Two spin-½ fermions in a triple well, in one dimension

Two spin-½ fermions (ħ = m = 1) move in the continuum on the whole line, in the potential v(x) = −4/cosh²((x + 2)/0.75) − 4/cosh²(x/0.75) − 5/cosh²((x − 2)/0.75). They have the Gaussian repulsion w(r) = 4 exp(−4r²). E is the lowest singlet, and E′ the lowest triplet.

Bounds, including those on v and orbital energies, are rounded outwards (lower ones down, upper ones up). Gaps come from the printed numbers.

Cutting the line at ±6 with Neumann conditions can only lower E, and v ≥ −0.001 outside. With one or two particles out there, their repulsion dropped and the rest bounded as below, the energy is at least −3.488 − 0.001 = −3.489 or −2 × 0.001 = −0.002. So a lower bound for |x| < 6 holds on the whole line, up to −3.489.

Inside the cuts, orbitals 1 to 4 have energies of at least −3.488, −2.921, −2.519, −1.124. Dropping w gives E ≥ −2 × 3.488 = −6.976.

A preliminary trial state gives E ≤ −6.42. Bazley's inequality w ≥ P[P(w + c)⁻¹P]⁻¹P − c holds for any projection P and shift c > 0. If P keeps the orbital products with energy under the cutoff −6.42 + c, all others stay at or above −6.42, and a finite matrix gives the bound. For the orbitals (1,1) alone, ⟨w⟩ ≈ 1.668 would become 1/0.69614 − 0.7 ≈ 0.736 at c = 0.7. The cutoff −5.72 keeps (1,1), (1,2), (1,3) and (2,2), where 1/(w + 0.7) ≈ [[0.696, −0.229, −0.125, −0.087], [−0.229, 1.231, −0.148, 0.125], [−0.125, −0.148, 1.299, 0.063], [−0.087, 0.125, 0.063, 1.009]]. From unrounded entries and orbital energies, H becomes [[−6.093, 0.307, 0.182, 0.087], [0.307, −6.212, 0.136, −0.093], [0.182, 0.136, −5.900, −0.051], [0.087, −0.093, −0.051, −5.527]], which gives −6.483. The best trial state's main configurations in the first eight orbitals have these uncertified weights.
orbitals | energy | in that matrix's lowest state | in the best trial state
(1,2) | −3.488 − 2.921 = −6.409 | 0.5693 | 0.7003
(1,1) | −2 × 3.488 = −6.976 | 0.4114 | 0.2479
(2,2) | −2 × 2.921 = −5.842 | 0.0179 | 0.0301
(2,3) | −2.921 − 2.519 = −5.440 | left out | 0.0103
(1,4) | −3.488 − 1.124 = −4.612 | left out | 0.0032
(3,3) | −2 × 2.519 = −5.038 | left out | 0.0028
(1,3) | −3.488 − 2.519 = −6.007 | 0.0013 | 0.0024
all others | – | 0.0001 | 0.0030

Rayleigh–Ritz with walls at ±6 gives upper bounds, and gaps are relative to w's effect, 0.552.
c | cutoff | Neumann states | lower | upper | gap | time
0.7 | −5.72 | 4 | −6.49 | −6.37 | 22% | 40 ms
3 | −3.42 | 11 | −6.432 | −6.413 | 3.4% | 40 ms
5 | −1.42 | 29 | −6.4265 | −6.4197 | 1.2% | 50 ms
10 | 3.58 | 90 | −6.4245 | −6.4233 | 0.22% | 60 ms
30 | 23.58 | 332 | −6.4241419 | −6.4241335 | 0.0015% | 0.19 s
So −6.4241419 ≤ E ≤ −6.4241335. Removing one particle leaves one particle in [−3.48706, −3.48705], costing 2.9370735 to 2.9370919.

The same method encloses the other state.
state | bound without w (inside the cuts) | main orbitals and weight | lower | upper | minus E
lowest triplet | −6.409 | (1,2), over 99% | −6.386589 | −6.386559 | [0.0375445, 0.0375829]

Other repulsions give:
w | E | E′ − E
0.4 exp(−4r²) | [−6.81835, −6.81833] | [0.41355, 0.41358]
exp(−4r²) | [−6.63935, −6.63930] | [0.23810, 0.23816]
2 exp(−4r²) | [−6.49823, −6.49819] | [0.10241, 0.10247]
6 exp(−4r²) | [−6.39861, −6.39859] | [0.01952, 0.01959]